Enclosing the natural occupation numbers of 2,2′-bifuran

2,2′-Bifuran, C₈H₆O₂, has the SMILES c1coc(-c2ccco2)c1, whose order numbers its heavy atoms. It is held planar, with these (y, z) in Å and their images under (y, z) → (−y, −z): C1 (0.68, 2.88), C2 (−0.68, 2.78), O3 (−1.06, 1.47), C4 (0.08, 0.71), C6 (−1.18, −1.54). Hydrogens lie on the outer bisectors, with C–H = 1.09 Å. Ĥ is the Coulomb Hamiltonian of 8 of its 12 valence π electrons (62 electrons in all are frozen) in 8 orbitals: π₃² π₄² π₅² π₆² of Hartree–Fock (RHF) in 6-31G, and the 4 virtual π combinations closest to the STO-3G space. Its rounded integrals define a finite-basis problem, not the continuum one. Energies are in mEh, with totals counted from E(RHF) = −455.899 Eh. The Fock levels are π₃ −410 (18% each on C10 and C6), π₄ −401 (20% each on C1 and C7), π₅ −376 (19% each on C1 and C7), π₆ −275 (17% each on C2 and C8), π₇ 165 (16% each on C10 and C6), π₈ 276 (20% each on C2 and C8), π₉ 322 (22% each on C1 and C7) and π₁₀ 391 (23% each on C4 and C5). Percentages are uncertified weights of orbitals on atoms and, below, of vectors in excitations i → a of the RHF determinant (only the largest are listed).

ψ is the lowest of 900 ¹Ag states (in C₂h), and n₁ ≥ … ≥ n₈ are the eigenvalues of its spin-summed one-electron density matrix. Given sharp floors L under its energy and β under the next level, bound them from the energies E and occupations of trial states φ: configuration interaction truncated by excitation rank. Bounds are rounded outwards. Widths are taken from the printed bounds; other table entries, intermediate steps and diagnostics use unrounded values.

As an exception, sums of occupations come from their rounded bounds. The margin (±) from Weyl's inequality is rounded up.

The second ¹Ag level (22% π₅ → π₇), rounded down, is β = 190. A verified Cholesky factorization of Ĥ − β plus a rank-one term proves that only ψ lies below it (this step needs the whole matrix, and is not timed below). A converged Temple bound gives L ≈ −86.004. By Eckart, the angle between φ and ψ has sin²θ ≤ (E − L)/(β − L). Half of any orbital's occupation is a probability, sin²α, and no measurement separates two states by more than their angle, so α moves by at most θ. By min–max this holds for each n_k.

CISD lies 6.5976 above L, so θ ≤ arcsin √(6.5976/276.004) ≈ 0.1553. Its n₅ = 0.0744 has α = 0.1941, so ψ's lies between 2 sin²(0.1941 − θ) and 2 sin²(0.1941 + θ), in [0.003, 0.235]. Its n₄ = 1.9282 has α = 1.3801, so ψ's lies between 2 sin²(1.3801 − θ) and 2 sin²(1.3801 + θ), in [1.770, 1.998]. Weyl's inequality with the trace distance gives only n₅ = 0.0744 ± 0.310, which does not even prove it positive. The last column divides by the uncertified true n₅ = 0.0937.
φ | dimension | ms to find φ | E − L | θ ≤ | true θ (uncertified) | n₄ of φ | of ψ | n₅ of φ | of ψ | width/n₅
RHF | 1 | <0.1 | 86.0 | 0.593 | 0.35 | 2 | [1.376, 2] | 0 | [0, 0.624] | 6.7
CISD | 81 | 1 | 6.60 | 0.156 | 0.077 | 1.9282 | [1.770, 1.998] | 0.0744 | [0.003, 0.235] | 2.5
CISDT | 289 | 7 | 6.08 | 0.149 | 0.072 | 1.9266 | [1.775, 1.997] | 0.0759 | [0.004, 0.229] | 2.4
CISDTQ | 611 | 41 | 0.197 | 0.0268 | 0.010 | 1.9102 | [1.886, 1.932] | 0.0928 | [0.071, 0.117] | 0.49
CISDTQ5 | 819 | 80 | 0.159 | 0.0241 | 0.0087 | 1.9101 | [1.889, 1.929] | 0.0930 | [0.073, 0.115] | 0.45
CISDTQ56 | 891 | 99 | 0.00171 | 0.00250 | 0.00077 | 1.9094 | [1.9073, 1.9115] | 0.0937 | [0.0915, 0.0958] | 0.046

With CISDTQ56's θ ≤ 0.00250:
occupation | φ's natural orbital | in φ | α | in ψ
n₁ | 98% π₃ | 1.9593 | 1.4277 | [1.9578, 1.9607]
n₂ | 100% π₄ | 1.9525 | 1.4160 | [1.9509, 1.9540]
n₃ | 98% π₅ | 1.9404 | 1.3973 | [1.9387, 1.9422]
n₄ | 100% π₆ | 1.9094 | 1.3563 | [1.9073, 1.9115]
n₅ | 100% π₇ | 0.0937 | 0.2182 | [0.0915, 0.0958]
n₆ | 100% π₈ | 0.0609 | 0.1755 | [0.0592, 0.0627]
n₇ | 100% π₉ | 0.0477 | 0.1551 | [0.0462, 0.0493]
n₈ | 100% π₁₀ | 0.0360 | 0.1346 | [0.0346, 0.0374]

The weak occupations, from n₅ on, add up to [0.231, 0.246], while 8 less the others gives [0.231, 0.246]. Between 0.02 and 1.98, a common rule for choosing active orbitals, lie n₁ to n₈, and provably no others. Lowering L by 0.1 would widen n₅ to [0.078, 0.111], by 1 to [0.049, 0.151] and by 10 to [0.001, 0.313].